Interstitial ordering on the simple cubic lattice, with V₁, V₂, V₃ and W

The infinite simple cubic lattice consists of the integer points (x, y, z), with metric R² = x² + y² + z². Each site has an occupation n = 0 or 1, and H = Σ V nᵢnⱼ + Σ W nᵢnⱼnₖ, counting each pair once, with couplings labelled by symmetry class. The particles model guest atoms in the large cages of a perovskite framework, ignoring any lower symmetry of the host. W acts on every image of the right triangle (0,0,0), (1,0,0), (0,1,0) (12 per site).

class | R² | example | pairs per site
1 | 1 | (0,0,0) to (1,0,0) | 3
2 | 2 | (0,0,0) to (1,1,0) | 6
3 | 3 | (0,0,0) to (1,1,1) | 4

Bound the least energy per site E₀ at each filling θ from 0 to 1, for (V₁, V₂, V₃, W) = (10, 3, 4, 2) and (−4, 4, 3, 2).

With spatial averages θ = ⟨n⟩, P = ⟨nᵢnⱼ⟩ and T = ⟨nᵢnⱼnₖ⟩, the energy per site is E = 3V₁P₁ + 6V₂P₂ + 4V₃P₃ + 12WT. An inequality that holds in every state of a small cluster can be averaged over all the cluster's symmetry images. That makes it a linear constraint on these moments in any configuration, periodic or not. Below, a, b, c, … are the values on a cluster's sites, in order, and brackets give the classes of their pairs. Coexisting domains of two structures attain the chord between their points (θ, E). Kanamori's method proves a chord to be E₀ by writing E minus the chord as a sum of nonnegative terms.

For (10, 3, 4, 2), E = 30P₁ + 18P₂ + 16P₃ + 24T. A search of periodic cells suggests these structures, with moments (θ, P₁, P₂, P₃, T):
I: the empty lattice; (0, 0, 0, 0, 0); E = 0
II: particles only at (0,0,0), with periods (2,0,0), (0,2,0), (0,0,2) (8-site cell); (1/8, 0, 0, 0, 0); E = 0
III: particles only where 2x + 2y + z ≡ 0 mod 4 (4-site cell); (1/4, 0, 1/12, 0, 0); E = 3/2
IV: particles only at (0,0,0), (1,1,0), (1,0,1), with periods (2,0,0), (0,2,0), (0,0,2) (8-site cell); (3/8, 0, 1/4, 0, 0); E = 9/2
V: particles only where x + y + z ≡ 0 mod 2 (2-site cell); (1/2, 0, 1/2, 0, 0); E = 9
VI: vacancies only at (0,0,0), (1,1,0), (1,0,1), with periods (2,0,0), (0,2,0), (0,0,2) (8-site cell); (5/8, 1/4, 1/2, 1/4, 1/8); E = 47/2
VII: vacancies only where 2x + 2y + z ≡ 0 mod 4 (4-site cell); (3/4, 1/2, 7/12, 1/2, 1/3); E = 83/2
VIII: vacancies only at (0,0,0), with periods (2,0,0), (0,2,0), (0,0,2) (8-site cell); (7/8, 3/4, 3/4, 3/4, 5/8); E = 63
IX: the full lattice; (1, 1, 1, 1, 1); E = 88

Chord I–II is exact, as E = 30P₁ + 18P₂ + 16P₃ + 24T ≥ 0.
On the cube a (0,0,0), b (1,0,0), c (0,1,0), d (1,1,0), e (0,0,1), f (1,0,1), g (0,1,1), k (1,1,1) [ab, ac, ae, bd, bf, cd, cg, dk, ef, eg, fk, gk in class 1; ad, af, ag, bc, be, bk, ce, ck, df, dg, ek, fg in 2; ak, bg, cf, de in 3], the integer N = a+b+c+d+e+f+g+k has ⟨N⟩ = 8θ and ⟨N²⟩ = 8θ + 24P₁ + 24P₂ + 8P₃, so (N−1)(N−2) ≥ 0 gives L₁ = 1 − 8θ + 12P₁ + 12P₂ + 4P₃ ≥ 0.
Chord II–III is exact, as E − (12θ − 3/2) = (3/2)L₁ + 12P₁ + 10P₃ + 24T ≥ 0.
On the sites of L₁, N = a+b+c+d+e+f+g+k has ⟨N⟩ = 8θ and ⟨N²⟩ = 8θ + 24P₁ + 24P₂ + 8P₃, so (N−2)(N−3) ≥ 0 gives L₂ = 3 − 16θ + 12P₁ + 12P₂ + 4P₃ ≥ 0.
Chord III–IV is exact, as E − (24θ − 9/2) = (3/2)L₂ + 12P₁ + 10P₃ + 24T ≥ 0.
On the rectangle a (0,0,0), b (1,1,0), c (0,0,1), d (1,1,1) [ac, bd in 1; ab, cd in 2; ad, bc in 3], N = a+b+c+d has ⟨N⟩ = 4θ and ⟨N²⟩ = 4θ + 4P₁ + 4P₂ + 4P₃, so (N−1)(N−2) ≥ 0 gives L₃ = 1 − 4θ + 2P₁ + 2P₂ + 2P₃ ≥ 0.
On the square a (0,0,0), b (1,0,0), c (0,1,0), d (1,1,0) [ab, ac, bd, cd in 1; ad, bc in 2], N = a+b+c+d has ⟨N⟩ = 4θ and ⟨N²⟩ = 4θ + 8P₁ + 4P₂, so (N−1)(N−2) ≥ 0 gives L₄ = 1 − 4θ + 4P₁ + 2P₂ ≥ 0.
Chord IV–V is exact, as E − (36θ − 9) = 8L₃ + L₄ + 10P₁ + 24T ≥ 0.
On (0,0,0), (1,1,1) [in class 3], L₅ = ⟨(1−a)(1−b)⟩ = 1 − 2θ + P₃ ≥ 0.
On (0,0,0), (1,0,0), (0,1,0) [ab, ac in 1; bc in 2; abc in T], L₆ = ⟨(1−a)(1−b)(1−c)⟩ = 1 − 3θ + 2P₁ + P₂ − T ≥ 0.
On the sites of L₃, N = a+b+c+d has ⟨N⟩ = 4θ and ⟨N²⟩ = 4θ + 4P₁ + 4P₂ + 4P₃, so (N−2)(N−3) ≥ 0 gives L₇ = 3 − 8θ + 2P₁ + 2P₂ + 2P₃ ≥ 0.
On the square a (0,0,0), b (1,0,0), c (0,1,0), d (1,1,0), add these lines, whose means follow the arrows:
  a + b + c + d → 4θ
  −2(ab + ac + bd + cd) → −8P₁
  −2(ad + bc) → −4P₂
  3(abc + abd + acd + bcd) → 12T
Over 2⁴ states the least sum is 0, so L₈ = θ − 2P₁ − P₂ + 3T ≥ 0.
Chord V–VI is exact, as E − (116θ − 49) = 10L₅ + 30L₆ + 3L₇ + 18L₈ ≥ 0.
On the sites of L₆, ⟨b(1−a)(1−c) + c(1−a)(1−b)⟩ = 2θ − 2P₁ − 2P₂ + 2T, so L₉ = θ − P₁ − P₂ + T ≥ 0.
On the sites of L₁, N = a+b+c+d+e+f+g+k has ⟨N⟩ = 8θ and ⟨N²⟩ = 8θ + 24P₁ + 24P₂ + 8P₃, so (N−5)(N−6) ≥ 0 gives L₁₀ = 15 − 40θ + 12P₁ + 12P₂ + 4P₃ ≥ 0.
Chord VI–VII is exact, as E − (144θ − 133/2) = 2L₅ + 12L₆ + 36L₉ + (7/2)L₁₀ ≥ 0.
On the sites of L₁, N = a+b+c+d+e+f+g+k has ⟨N⟩ = 8θ and ⟨N²⟩ = 8θ + 24P₁ + 24P₂ + 8P₃, so (N−6)(N−7) ≥ 0 gives L₁₁ = 21 − 48θ + 12P₁ + 12P₂ + 4P₃ ≥ 0.
Chord VII–VIII is exact, as E − (172θ − 175/2) = 2L₅ + 12L₆ + 36L₉ + (7/2)L₁₁ ≥ 0.
On (0,0,0), (1,1,0) [in class 2], L₁₂ = ⟨(1−a)(1−b)⟩ = 1 − 2θ + P₂ ≥ 0.
Chord VIII–IX is exact, as E − (200θ − 112) = 16L₅ + 54L₆ + 78L₉ + 42L₁₂ ≥ 0.

So at chemical potential μ the ground state has θ = 1/8 for 0 < μ < 12, θ = 1/4 for 12 < μ < 24, θ = 3/8 for 24 < μ < 36, θ = 1/2 for 36 < μ < 116, θ = 5/8 for 116 < μ < 144, θ = 3/4 for 144 < μ < 172 and θ = 7/8 for 172 < μ < 200. A linear program at fixed θ also bounds E₀, starting from the range that the one-site moment leaves each term alone (Fréchet's inequalities). The table gives its bound at the θ of II, III, IV, V, VI, VII and VIII as larger clusters are admitted, and the worst gap there, relative to the 10 by which V beats a random arrangement with the same θ, which has E = 19.

θ | 1/8 | 1/4 | 3/8 | 1/2 | 5/8 | 3/4 | 7/8 | gap
each term alone (Fréchet) | 0 | 0 | 0 | 0 | 16 | 38 | 63 | 90%
plus L on ≤ 3 sites | 0 | 0 | 15/8 | 15/2 | 143/8 | 38 | 63 | 56%
plus L on ≤ 4 sites | 0 | 0 | 9/2 | 9 | 47/2 | 38 | 63 | 35%
plus L on ≤ 8 sites | 0 | 3/2 | 9/2 | 9 | 47/2 | 83/2 | 63 | 0

For (−4, 4, 3, 2), E = −12P₁ + 24P₂ + 12P₃ + 24T. The candidates are:
I: θ = 0, E = 0
X: particles only at (0,0,0), with periods (1,0,0), (0,2,0), (0,0,2) (4-site cell); (1/4, 1/12, 0, 0, 0); E = −1
XI: particles only at (0,0,0), (1,0,0), (0,1,0), with periods (2,0,0), (0,2,0), (0,0,2) (8-site cell); (3/8, 1/6, 1/12, 0, 1/24); E = 1
XII: particles only where z ≡ 0 mod 2 (2-site cell); (1/2, 1/3, 1/6, 0, 1/6); E = 4
XIII: vacancies only at (0,0,0), (1,0,0), (0,1,0), with periods (2,0,0), (0,2,0), (0,0,2) (8-site cell); (5/8, 5/12, 1/3, 1/4, 1/4); E = 12
XIV: vacancies only at (0,0,0), with periods (1,1,1), (1,−1,1), (−1,1,1) (4-site cell); (3/4, 1/2, 1/2, 3/4, 1/4); E = 21
VIII: θ = 7/8, E = 33
IX: θ = 1, E = 48

On the tetrahedron a (0,0,0), b (1,0,0), c (0,1,0), d (0,0,1) [ab, ac, ad in class 1; abc, abd, acd in T], L₁₃ = ⟨abcd + a(1−b)(1−c)(1−d)⟩ = θ − 3P₁ + 3T ≥ 0.
Chord I–X is exact, as E + 4θ = 4L₁₃ + 24P₂ + 12P₃ + 12T ≥ 0.
On the regular tetrahedron a (0,0,0), b (1,1,0), c (1,0,1), d (0,1,1) [all pairs in class 2], N = a+b+c+d has ⟨N⟩ = 4θ and ⟨N²⟩ = 4θ + 12P₂, so (N−1)(N−2) ≥ 0 gives L₁₄ = 1 − 4θ + 6P₂ ≥ 0.
Chord X–XI is exact, as E − (16θ − 5) = L₂ + 8L₁₃ + 2L₁₄ + 8P₃ ≥ 0.
Chord XI–XII is exact, as E − (24θ − 8) = 6L₃ + 8L₁₃ + 2L₁₄ ≥ 0.
On the sites of L₁₄, N = a+b+c+d has ⟨N⟩ = 4θ and ⟨N²⟩ = 4θ + 12P₂, so (N−2)(N−3) ≥ 0 gives L₁₅ = 3 − 8θ + 6P₂ ≥ 0.
On a (0,0,0), b (1,0,0), c (0,1,0), d (1,1,0), e (0,0,1), f (1,0,1), g (0,1,1), add:
  −(b + c + e) − 3(d + f + g) → −12θ
  −2(ab + ac + ae) → −6P₁
  df + dg + fg → 3P₂
  bg + cf + de → 3P₃
  abc + abd + abe + abf + acd + ace + acg + aef + aeg → 9T
Over 2⁷ states the least sum is −6, so L₁₆ = 2 − 4θ − 2P₁ + P₂ + P₃ + 3T ≥ 0.
Chord XII–XIII is exact, as E − (64θ − 28) = 2L₇ + 2L₁₅ + 8L₁₆ ≥ 0.
On the cube a (0,0,0), b (1,0,0), c (0,1,0), d (1,1,0), e (0,0,1), f (1,0,1), g (0,1,1), k (1,1,1), add:
  −2(a + b + c + d + e + f + g + k) → −16θ
  −2(ab + ac + ae + bd + bf + cd + cg + dk + ef + eg + fk + gk) → −24P₁
  2(ak + bg + cf + de) → 8P₃
  abc + abd + abe + abf + acd + ace + acg + aef + aeg + bcd + bdf + bdk + bef + bfk + cdg + cdk + ceg + cgk + dfk + dgk + efg + efk + egk + fgk → 24T
Over 2⁸ states the least sum is −12, so L₁₇ = 3 − 4θ − 6P₁ + 2P₃ + 6T ≥ 0.
Chord XIII–XIV is exact, as E − (72θ − 33) = L₁₀ + 2L₁₅ + 4L₁₇ ≥ 0.
On the sites of L₁₇, add:
  3(a + b + c + d + e + f + g + k) → 24θ
  −8(ab + ac + ae + bd + bf + cd + cg + dk + ef + eg + fk + gk) → −96P₁
  −2(ad + af + ag + bc + be + bk + ce + ck + df + dg + ek + fg) → −24P₂
  4(ak + bg + cf + de) → 16P₃
  3(abc + abd + abe + abf + acd + ace + acg + aef + aeg + bcd + bdf + bdk + bef + bfk + cdg + cdk + ceg + cgk + dfk + dgk + efg + efk + egk + fgk) → 72T
Over 2⁸ states the least sum is −12, so L₁₈ = 3 + 6θ − 24P₁ − 6P₂ + 4P₃ + 18T ≥ 0.
Chord XIV–VIII is exact, as E − (96θ − 51) = (5/3)L₁₁ + 12L₁₂ + (4/3)L₁₈ ≥ 0.
Chord VIII–IX is exact, as E − (120θ − 72) = 12L₅ + 12L₆ + 36L₉ + 48L₁₂ ≥ 0.
So θ = 1/4 for −4 < μ < 16, θ = 3/8 for 16 < μ < 24, θ = 1/2 for 24 < μ < 64, θ = 5/8 for 64 < μ < 72, θ = 3/4 for 72 < μ < 96 and θ = 7/8 for 96 < μ < 120.

The searches whose results were kept took 3 s.